Using the spin of an open shell in a 2-RDM bound: 7 electrons in 6 orbitals of CH₂=CH···H···SCH₃ with H1 1.48 Å from C2 and 1.45 Å from S

The reacting complex CH₂=CH···H···SCH₃, with H1 1.48 Å from C2 and 1.45 Å from S, in a straight line. Its heavy atoms lie in the xy plane. Bond lengths in Å: C2–C3 1.32. We keep 7 electrons in 6 localized ROHF/6-31G orbitals of the doublet, and freeze the other 34. Filled in the mean field: 1 = σ(C2–H1–S), 2 = πz(C2–C3), 3 = pz(S). Half filled: 4 = sp(C2) + p(S). Empty: 5 = πz*(C2–C3), 6 = σ*(C2–H1–S).

H = Σ h_pq E_pq + ½ Σ (pq|rs)(E_pq E_rs − δ_qr E_ps), where E_pq = a_p†a_q + b_p†b_q, and a and b annihilate up and down electrons. Our bounds are for this finite model, defined by these rounded integrals, with h_pq = h_qp, (pq|rs) = (qp|rs) = (rs|pq) and all others zero. Repulsion integrals under 2 were replaced by their mean field. All energies are in millihartree.
h11 = −2709, h22 = −1973, h33 = −2067, h44 = −2215, h55 = −1712, h66 = −1932, h14 = −37, h16 = 114, h23 = −15, h25 = −220, h35 = 3, h46 = −8
(11|11) = 538, (11|22) = 246, (11|33) = 347, (11|44) = 377, (11|55) = 253, (11|66) = 522, (22|22) = 451, (22|33) = 153, (22|44) = 336, (22|55) = 465, (22|66) = 270, (33|33) = 465, (33|44) = 261, (33|55) = 154, (33|66) = 333, (44|44) = 428, (44|55) = 355, (44|66) = 397, (55|55) = 502, (55|66) = 282, (66|66) = 547
(12|12) = 4, (13|13) = 17, (14|14) = 88, (15|15) = 4, (16|16) = 122, (24|24) = 15, (25|25) = 141, (26|26) = 5, (34|34) = 9, (36|36) = 13, (45|45) = 19, (46|46) = 85, (56|56) = 8
(11|14) = −22, (11|16) = −102, (11|23) = 3, (11|25) = 53, (11|35) = −2, (11|46) = −21, (22|14) = 78, (22|16) = −7, (22|25) = 2, (22|35) = 7, (22|46) = 90, (33|14) = −82, (33|16) = 32, (33|25) = 19, (33|35) = −10, (33|46) = −77, (44|14) = 63, (44|16) = −9, (44|23) = 2, (44|25) = 85, (44|46) = 70, (55|14) = 86, (55|16) = −5, (55|35) = 8, (55|46) = 100, (66|14) = 5, (66|16) = −113, (66|23) = 2, (66|25) = 67
(12|13) = 2, (12|15) = 4, (12|24) = 7, (12|26) = 3, (12|45) = 7, (12|56) = 4, (13|24) = 2, (13|34) = −11, (13|36) = 12, (13|45) = 2, (14|16) = −23, (14|25) = 30, (14|35) = 5, (14|46) = 75, (15|24) = 7, (15|26) = 4, (15|45) = 9, (15|56) = 5, (16|23) = −2, (16|35) = −3, (16|46) = −6, (23|25) = 3, (24|26) = 8, (24|45) = 15, (24|56) = 9, (25|46) = 36, (26|45) = 9, (26|56) = 6, (34|36) = −9, (35|46) = 4, (45|56) = 11

How cheaply can we narrow the window on the energy E of the lowest doublet, and how much comes from its spin alone? The variational 2-RDM (two-electron reduced density matrix) lower bound, or bootstrap, is a semidefinite program. Its unknowns are the one- and two-body moments (expectation values), and it minimizes ⟨H⟩ under conditions that the true state meets. The moments that it finds, the minimizer, need not be those of any state. They can be taken real, and averaged over spin rotations and the changes of orbitals' signs that leave H unchanged. For an open shell, averaging over rotations makes the program smaller but the bound weaker. We start with the sum rules ⟨N⟩ = 7, ⟨E_pq N⟩ = 7⟨E_pq⟩ and ⟨S²⟩ = ¾, and with ⟨O†O⟩ ≥ 0 for every O that removes two electrons (the P condition), adds two (Q) or moves one (G). Our plan from the start is to take the state with Sz = S in place of the average over rotations. In the first step we compare that with some cheap conditions, and then we set a target for the gap. At each later step we try further conditions, going on to larger ones, up to a limit, if none gains much. We shortlist them by their results, and from that list keep the cheapest that meets the target, or else the cheapest that gains at least nine tenths as much as the best.

For orbital 1, say, α1 = a1†a1, β1 = b1†b1, α1′ = 1 − α1, n1 = E11, m1 = 2 − n1, q1 = n1 − 1, S1 is its spin, and s1 and d1 project on single and double occupation. A configuration lists the number of electrons in each orbital. The upper bound comes from a trial state, here the lowest doublet eigenvector, at −9535.990. Its main configurations, with their weights rounded down, are 222100 92.8%, 202120 4.0%, 122101 1.2%, 212110 0.80%, 022102 0.59%, 212011 0.09%. Numbers are computed in floating point unless they are called proved. Proved bounds are rounded outwards. Unproved energies and gains can be off by 1 in their last digit, as we round them so that they add up. Working uses the printed numbers, an expectation value given without working uses the unrounded moments, and a 0 may be a small number rounded.

Step 1. P, Q and G give −9543.620, which leaves a gap of 7.630. We show a few of the moments, rounded, in units of 10⁻⁴. We mostly pick ones that differ a lot from the trial state's, or that a test below depends on.
moment | meaning | trial state | minimizer
d6 | σ*(C2–H1–S) doubly occupied | 64 | 143
S2·S4 | spin correlation of πz(C2–C3) and orbital 4 | −40 | 110
S2·S6 | spin correlation of πz(C2–C3) and σ*(C2–H1–S) | 1 | 9
S4·S5 | spin correlation of orbital 4 and πz*(C2–C3) | −41 | 74
S4·S6 | spin correlation of orbital 4 and σ*(C2–H1–S) | −67 | −111
E52² | a pair from πz(C2–C3) to πz*(C2–C3) | −3975 | −4214
E61² | a pair from σ(C2–H1–S) to σ*(C2–H1–S) | −1563 | −1866
Against the trial state, the minimizer changes the terms of H that move no electrons by +9.27. Among the others, it saves most on moving a pair from σ(C2–H1–S) to σ*(C2–H1–S) (−3.70), then a pair from πz(C2–C3) to πz*(C2–C3) (−3.37), then an electron from σ(C2–H1–S) to σ*(C2–H1–S) (−3.03).

In this step we search separately for inequalities that involve the total spin, and reserve up to two numbered tests for them, even if other kinds of test promise more. To find the other numbered tests, we scan thousands of simple inequalities and equations at the minimizer, and pick a few that it breaks, favouring short ones with a large estimated gain.

(1) While πz(C2–C3) holds one electron, the other orbitals have spin 0 or 1, to make ½ in all. Then S2·S = ½(S² + S2² − (S − S2)²) is ¾ or −¼. So S2·S ≤ ¾ s2.
⟨S2·S⟩ = ⟨¾ s2 + S1·S2 + S2·S3 + S2·S4 + S2·S5 + S2·S6⟩ = ¾(73) + (−1) + 7 + 110 + 1 + 9 ≈ 181
⟨¾ s2 − S2·S⟩ = ¾(73) − 181 ≈ −126, which is impossible. The trial state gives 33. Mixing in 126/159 ≈ 79% of the trial state would repair it, so alone it can close at most that much of the gap.

(2) Let T = S2 + S5, the spin of πz(C2–C3) and πz*(C2–C3), and R = S − T. They must couple to spin ½, so T·S = ½(S² + T² − R²) is 0 if T² = 0, and otherwise has these ranges: T² = ¾, −¼ to ¾; T² = 2, −½ to 1. So T² − T·S ≥ 0.
⟨T·R⟩ = ⟨S1·S2 + S2·S3 + S2·S4 + S2·S6 + S1·S5 + S3·S5 + S4·S5 + S5·S6⟩ = −1 + 7 + 110 + 9 + (−1) + (−4) + 74 + (−2) = 192
With T·S = T² + T·R, ⟨T² − T·S⟩ = ⟨−T·R⟩ = −192, which is impossible. The trial state gives 91. So alone it can close at most 192/283 ≈ 68% of the gap.

(3) The spin of orbital 4 can couple to σ*(C2–H1–S) only while that holds one electron, and S4·S6 is −¾ in a singlet and ¼ in a triplet. So S4·S6 ≥ −¾ s6.
⟨¾ s6 + S4·S6⟩ = ¾(9) + (−111) ≈ −104, which is impossible. The trial state gives 41. So alone it can close at most 104/145 ≈ 72% of the gap.

Erdahl's T1 condition is ⟨O†O + OO†⟩ ≥ 0 for any sum O of products of three annihilators. The three-body terms cancel. T2 is like T1, but for products of a creator followed by two annihilators. T2′ extends T2 by letting each of its two squares add its own single annihilators, on any of the same orbitals, to O. Braces limit O to some orbitals. Three sets in braces give the orbitals for each of O's three factors. Doublet or quartet limits O to that spin. We can ask that a few orbitals have a positive reduced density matrix, with only the electron numbers and spins that the other orbitals can complete. Its higher moments are new unknowns, shared with any other condition on those orbitals.
A condition's cost is its number of Lagrange multipliers: one for an equation or inequality, and r(r + 1)/2 for each spin block with r rows, which makes 2034 for P, Q and G. Its least eigenvalue is that of its matrix at the current minimizer, in the moments' units, with a row for each distinct product of operators. Its gain is the rise in the bound when we add it and solve again. A density matrix has a row for each allowed state. Higher moments are chosen to make the least eigenvalue as large as possible, even where kept conditions share them.
Instead of averaging over rotations, we can take the member |ψ⟩ of the multiplet with Sz = S. Its up and down moments are then separate unknowns, the sum rules say that N↑ − 4, N↓ − 3 and S₊ = Σ a_p†b_p annihilate it, and each block has one change in Sz instead of one spin.
To search for good orbitals for a type of condition, we estimate the gains of many choices, solve with up to three of the most promising, and list the best. Other candidates may just take the orbitals of a numbered test. In all we solve with 15 conditions, and list 10.
condition | cost | least eigenvalue | gain
(1) alone | 1 | – | 0.426
(2) alone | 1 | – | 0.890
(3) alone | 1 | – | 0.865
density matrix of {4,6} | 15 | −17 | 0.879
(2) for every choice of orbitals | 15 | – | 1.108
T2 on {1,6}†{4}{1,6} | 46 | −109 | 1.759
density matrices of {1,4,6}, {2,4,5} and {2,4,6} | 312 | −20 | 3.109
T2′ on {1,4,6} | 606 | −112 | 2.092
doublet T1 on {2,4,5}{1,2,5,6}{2,3,5,6} | 1326 | −223 | 3.977
P, Q and G for Sz = S | 5772 | – | 5.484
Taking Sz = S gains most in this table, but we put a low cap on the others' cost. Adding all of T1 instead would gain 5.716 at a cost of 2695. As planned, we take Sz = S from now on, and the gap falls to 2.146. We set a target of 0.3.

Step 2.
moment | meaning | trial state | minimizer
m1n6 | holes in σ(C2–H1–S) times electrons in σ*(C2–H1–S) | 387 | 427
n5n6 | electrons in πz*(C2–C3) times electrons in σ*(C2–H1–S) | 38 | 146
α2 − β2 | spin density of πz(C2–C3) | 58 | 82
α4 − β4 | spin density of orbital 4 | 9690 | 9644
E52E64 | electrons from πz(C2–C3) to πz*(C2–C3) and from orbital 4 to σ*(C2–H1–S) | −378 | −601

The negative eigenvalues of the whole T1 matrix, over spin orbitals, add up to −608 in those units, with most weight on products of the orbitals 126 (11%), 146 (11%), 245 (10%) and 156 (9%). Those of T2 add up to −3069, led by 4†16 (5%), 6†46 (4%), 5†16 (3%) and 1†14 (3%).

(4) X = β4 + β6 − β1′ takes integer values, so X(X − 1) ≥ 0.
⟨½X(X − 1)⟩ = ⟨β1′ − β1′β4 − β1′β6 + β4β6⟩ = 192 − 129 − 99 + 22 = −14, which is impossible. The trial state gives 1.

(5) This tests the amplitude for moving an electron from σ(C2–H1–S) to σ*(C2–H1–S) with the T2 operators u = a4†a1a6, v = a2†a1a5 and w = b4†a1b1, writing (u,v) for ⟨u†v + vu†⟩.
(u,u) = ⟨α1α4′α6 + α1′α4α6′⟩ = ⟨α6 + α1′α4 − α1′α6 − α4α6⟩ = 181 + 64 − 95 − 64 = 86
(v,v) = ⟨α1α2′α5 + α1′α2α5′⟩ = ⟨α1′ − α1′α2′ − α1′α5 + α2′α5⟩ = 96 − 7 − 42 + 447 = 494
(w,w) = ⟨α1β1β4′ + α1′β1′β4⟩ = ⟨1 − α1′ − β1′ − β4 + α1′β1′ + α1′β4 + β1′β4⟩ = 10000 − 96 − 192 − 197 + 76 + 28 + 129 = 9748
(u,v) = ⟨−a4†a5†a6a2⟩ = 112
(u,w) = ⟨a6†b4†b1a4⟩ = −905
(v,w) = ⟨a5†b4†b1a2⟩ = −335
For O = 12u − 2v + w, (O,O) = 144(86) + 4(494) + 9748 − 48(112) + 24(−905) − 4(−335) = −1648, which is impossible. The trial state gives 1616.

(6) In a doublet, the spins of σ(C2–H1–S) and pz(S) are correlated equally along every axis, since S1·S3 − 3 S1z S3z has spin 2, which can't couple ½ to ½.
⟨S1·S3 − 3 S1z S3z⟩ = ⟨−½ α1′α3′ + ½ β1′α3′ + ½ α1′β3′ − a1†b3†b1a3 − ½ β1′β3′⟩ = −½(2) + ½(1) + ½(0) − 0 − ½(13) = −7, which is impossible.

Spin-resolved P, Q and G count only the part of O|ψ⟩ whose spin equals its Sz = M ≥ 0. With O′ = [S₊, O] and O″ = [S₊, O′], its squared norm is ⟨O†O⟩ − ⟨O′†O′⟩/(2M + 2) + ⟨O″†O″⟩/(2(2M + 2)(2M + 3)). The quadrupole sum rules say that all two-body operators of spin 2 have zero expectation in a doublet.
We solve with 14 conditions, and list 10.
condition | cost | least eigenvalue | gain
(4) alone | 1 | – | 0.040
T2 on {2,3} | 116 | −2.1 | 0.000
quadrupole sum rules | 120 | – | 0.237
T2′ on {2,3} | 216 | −2.1 | 0.000
density matrix of {1,4,6} | 218 | – | 0.887
T2 on {2,4}†{1}{1,5,6} | 230 | −16 | 0.171
T1 on {1,3,4,6} | 620 | −13 | 0.254
spin-resolved Q | 786 | −29 | 0.167
spin-resolved P | 786 | −42 | 0.134
spin-resolved G | 3294 | −46 | 0.621
We keep the density matrix of {1,4,6}, and the gap falls to 1.259.

Step 3.
moment | meaning | trial state | minimizer
m2n6 | holes in πz(C2–C3) times electrons in σ*(C2–H1–S) | 38 | 81
n5n6 | electrons in πz*(C2–C3) times electrons in σ*(C2–H1–S) | 38 | 92
α3 − β3 | spin density of pz(S) | 0 | 9
α4 − β4 | spin density of orbital 4 | 9690 | 9674
E52E64 | electrons from πz(C2–C3) to πz*(C2–C3) and from orbital 4 to σ*(C2–H1–S) | −378 | −481

The negative eigenvalues of T1 add up to −302, led by 245 (12%), 146 (9%), 125 (8%) and 126 (7%). Those of T2 add up to −1410, led by 5†25 (5%), 2†25 (4%), 4†25 (4%) and 6†25 (3%).

(7) In a doublet, the spins of pz(S) and σ*(C2–H1–S) are correlated equally along every axis, since S3·S6 − 3 S3z S6z has spin 2, which can't couple ½ to ½.
⟨S3·S6 − 3 S3z S6z⟩ = ⟨½ α3′α6 − ½ β3′α6 − ½ α3′β6 − a3†b6†b3a6 + ½ β3′β6⟩ = ½(4) − ½(9.4) − ½(2.5) − (−0.2) + ½(3.9) = −1.8, which is impossible.

(8) This tests the amplitude for moving two electrons from πz(C2–C3) and πz*(C2–C3) to orbital 4 and σ*(C2–H1–S) with the T2 operators u = a6†b2b5, v = a4†b2b5, w = a5†b4b5 and x = a5†b1b5.
(u,u) = ⟨β2β5α6′ + β2′β5′α6⟩ = ⟨β5 − β2′β5 + β2′α6 − β5α6⟩ = 449 − 447 + 30 − 32 = 0
(v,v) = ⟨β2α4′β5 + β2′α4β5′⟩ = ⟨β5 + β2′α4 − β2′β5 − α4β5⟩ = 449 + 429 − 447 − 425 = 6
(w,w) = ⟨β4α5′β5 + β4′α5β5′⟩ = ⟨α5 − β4α5 + β4β5 − α5β5⟩ = 505 − 77 + 17 − 425 = 20
(x,x) = ⟨β1α5′β5 + β1′α5β5′⟩ = ⟨β5 + β1′α5 − β1′β5 − α5β5⟩ = 449 + 35 − 24 − 425 = 35
(u,v) = ⟨a6†a4β2′ − a6†a4β5⟩ = −6 − (−4) = −2
(u,w) = ⟨−a6†b4†b2a5⟩ = 7
(u,x) = ⟨−a6†b1†b2a5⟩ = 9
(v,w) = ⟨−a5†b2†b4a4⟩ = 8
(v,x) = ⟨−a5†b2†b1a4⟩ = 6
(w,x) = ⟨−b4†b1α5 + b4†b1β5⟩ = −(−6) + 6 = 12
For O = 5u + 3v − 2w − x, (O,O) = 25(0) + 9(6) + 4(20) + 35 + 30(−2) − 20(7) − 10(9) − 12(8) − 6(6) + 4(12) = −205, which is impossible. The trial state gives 123. So alone it can close at most 205/328 ≈ 62% of the gap.

We solve with 18 conditions, and list 12.
condition | cost | least eigenvalue | gain
(8) alone | 1 | – | 0.014
T2 on {1,2} | 116 | 15 | 0.000
quadrupole sum rules | 120 | – | 0.107
T2′ on {1,2} | 216 | 15 | 0.000
density matrix of {2,4,5} | 218 | – | 0.058
T1 on {2,4,5,6} | 620 | −19 | 0.213
spin-resolved P | 786 | −12 | 0.028
spin-resolved Q | 786 | −15 | 0.047
T2 on {4,5,6}†{5}{1,2,4} | 846 | −6.7 | 0.031
T2 on {1,2,4,5,6}†{5}{2,5,6} | 1370 | −14 | 0.117
T1 on {1,2,4,5,6} | 2660 | −23 | 0.747
spin-resolved G | 3294 | −21 | 0.270
We keep T1 on {1,2,4,5,6}, and the gap falls to 0.512.

Step 4. The unit is now 10⁻⁵.
moment | meaning | trial state | minimizer
m3 | holes in pz(S) | 46 | 186
q4 | excess electrons in orbital 4 | 101 | 214
α3 − β3 | spin density of pz(S) | 1 | 72
α4 − β4 | spin density of orbital 4 | 96900 | 96728
E52E64 | electrons from πz(C2–C3) to πz*(C2–C3) and from orbital 4 to σ*(C2–H1–S) | −3777 | −4319
Against the trial state, the minimizer changes the terms of H that move no electrons by +0.97. Among the others, it saves most on moving two electrons from πz(C2–C3) and orbital 4 to πz*(C2–C3) and σ*(C2–H1–S) (−0.37), then an electron from orbital 4 to σ*(C2–H1–S) (−0.17), then a pair from σ(C2–H1–S) to σ*(C2–H1–S) (−0.15).

The negative eigenvalues of T1 add up to −781, led by 245 (12%), 146 (11%), 136 (9%) and 235 (9%). Those of T2 add up to −4746, led by 5†25 (4%), 2†25 (3%), 4†16 (3%) and 6†25 (3%).

(9) In a doublet, the spins of σ(C2–H1–S) and σ*(C2–H1–S) are correlated equally along every axis, since 3 S1z S6z − S1·S6 has spin 2, which can't couple ½ to ½.
⟨3 S1z S6z − S1·S6⟩ = ⟨−½ α1′α6 + ½ β1′α6 + ½ α1′β6 + a1†b6†b1a6 − ½ β1′β6⟩ = −½(866) + ½(1517) + ½(647) + (−215) − ½(890) = −11, which is impossible.

We solve with 16 conditions, and list 11.
condition | cost | least eigenvalue | gain
quadrupole sum rules | 120 | – | 0.091
density matrix of {2,3,5} | 218 | – | 0.029
T1 on {1,3,4,6} | 620 | −14 | 0.031
spin-resolved Q | 786 | −38 | 0.031
spin-resolved P | 786 | −27 | 0.007
T2′ on {2,3,5} | 1896 | −26 | 0.010
T1 on {1,3,4,5,6} | 2660 | −22 | 0.067
spin-resolved G | 3294 | −76 | 0.087
T2 on {2,4,6}†{2,4,5}{1,2,4,5} | 4374 | −33 | 0.058
all of T1 | 8610 | −67 | 0.196
T2 on {1,2,3,5,6}†{4,6}{1,2,3,4,6} | 14600 | −45 | 0.049
We keep all of T1, and the gap falls to 0.316.

Step 5.
moment | meaning | trial state | minimizer
m3 | holes in pz(S) | 46 | 131
m3n6 | holes in pz(S) times electrons in σ*(C2–H1–S) | 55 | 127
α2 − β2 | spin density of πz(C2–C3) | 584 | 629
α4 − β4 | spin density of orbital 4 | 96900 | 96802
E52E64 | electrons from πz(C2–C3) to πz*(C2–C3) and from orbital 4 to σ*(C2–H1–S) | −3777 | −4144

The negative eigenvalues of T2 add up to −1403, led by 6†16 (5%), 6†46 (5%), 4†16 (5%) and 5†25 (4%).

(10) X = α4 + α6 − α1′ − β3′ takes integer values, so X(X − 1) ≥ 0.
⟨½X(X − 1)⟩ = ⟨α1′ + β3′ + α1′β3′ − α1′α4 − α1′α6 − β3′α4 − β3′α6 + α4α6⟩ = 895 + 88 + 3 − 884 − 863 − 71 − 53 + 868 = −17, which is impossible. The trial state gives 9.3. So alone it can close at most 17/26.3 ≈ 65% of the gap.

(11) O = 2 a3†b4† − a3†b6† leads to M = ½, and has O′ = 2 a3†a4† − a3†a6† and O″ = 0.
⟨O†O⟩ = ⟨5 α3′ − 4 α3′β4 − α3′β6 + 4 b6†b4α3′⟩ = 5(43) − 4(31) − 19 + 4(−14) = 16
⟨O′†O′⟩ = ⟨5 α3′ − 4 α3′α4 − α3′α6 + 4 a6†a4α3′⟩ = 5(43) − 4(16) − 34 + 4(−5) = 97
So the part with that spin has a squared norm proportional to 3⟨O†O⟩ − ⟨O′†O′⟩ = 3(16) − 97 = −49, which is impossible. The trial state gives 49. So alone it can close at most 49/98 ≈ 50% of the gap.

We solve with 10 conditions, and list 9.
condition | cost | least eigenvalue | gain
(11) alone | 1 | – | 0.002
(10) alone | 1 | – | 0.009
quadrupole sum rules | 120 | – | 0.074
density matrix of {2,3,5} | 218 | – | 0.011
spin-resolved P | 786 | −28 | 0.003
spin-resolved Q | 786 | −33 | 0.023
spin-resolved G | 3294 | −45 | 0.053
T2 on {1,4,5,6} | 8432 | −19 | 0.016
T2′ on {1,2,4,6} | 9912 | −22 | 0.026
We keep the quadrupole sum rules, and the gap falls to 0.242.

That meets the target. All three spin-resolved conditions and the quadrupole sum rules, in place of our additions, would leave 1.283. Leaving out each addition in turn would lose 0.047, 0.000, 0.179 and 0.074. So T1 on {1,2,4,5,6}, the costliest that the target can spare, could now be dropped, which would save 2660 and leave a gap of 0.242. For comparison, P, Q and G for Sz = S would leave 0.373 with all of T1 at a cost of 8610, or 0.021 with all of T2′ at a cost of 109632.

For the conditions that we kept, the Lagrange multipliers write H as a constant plus terms with nonnegative expectation values (a sum-of-squares certificate, too long to print). Rounding them and the trial state, checking in exact arithmetic and rounding the result outwards proves −9536.232 ≤ E ≤ −9535.989.
Evaluating the certificate in the trial state shows where the remaining gap is, rounded so as to add up: 0.002 in P, 0.026 in Q, 0.105 in G, 0.015 in the density matrix of {1,4,6} and 0.094 in all of T1. The other conditions have under 0.001 each.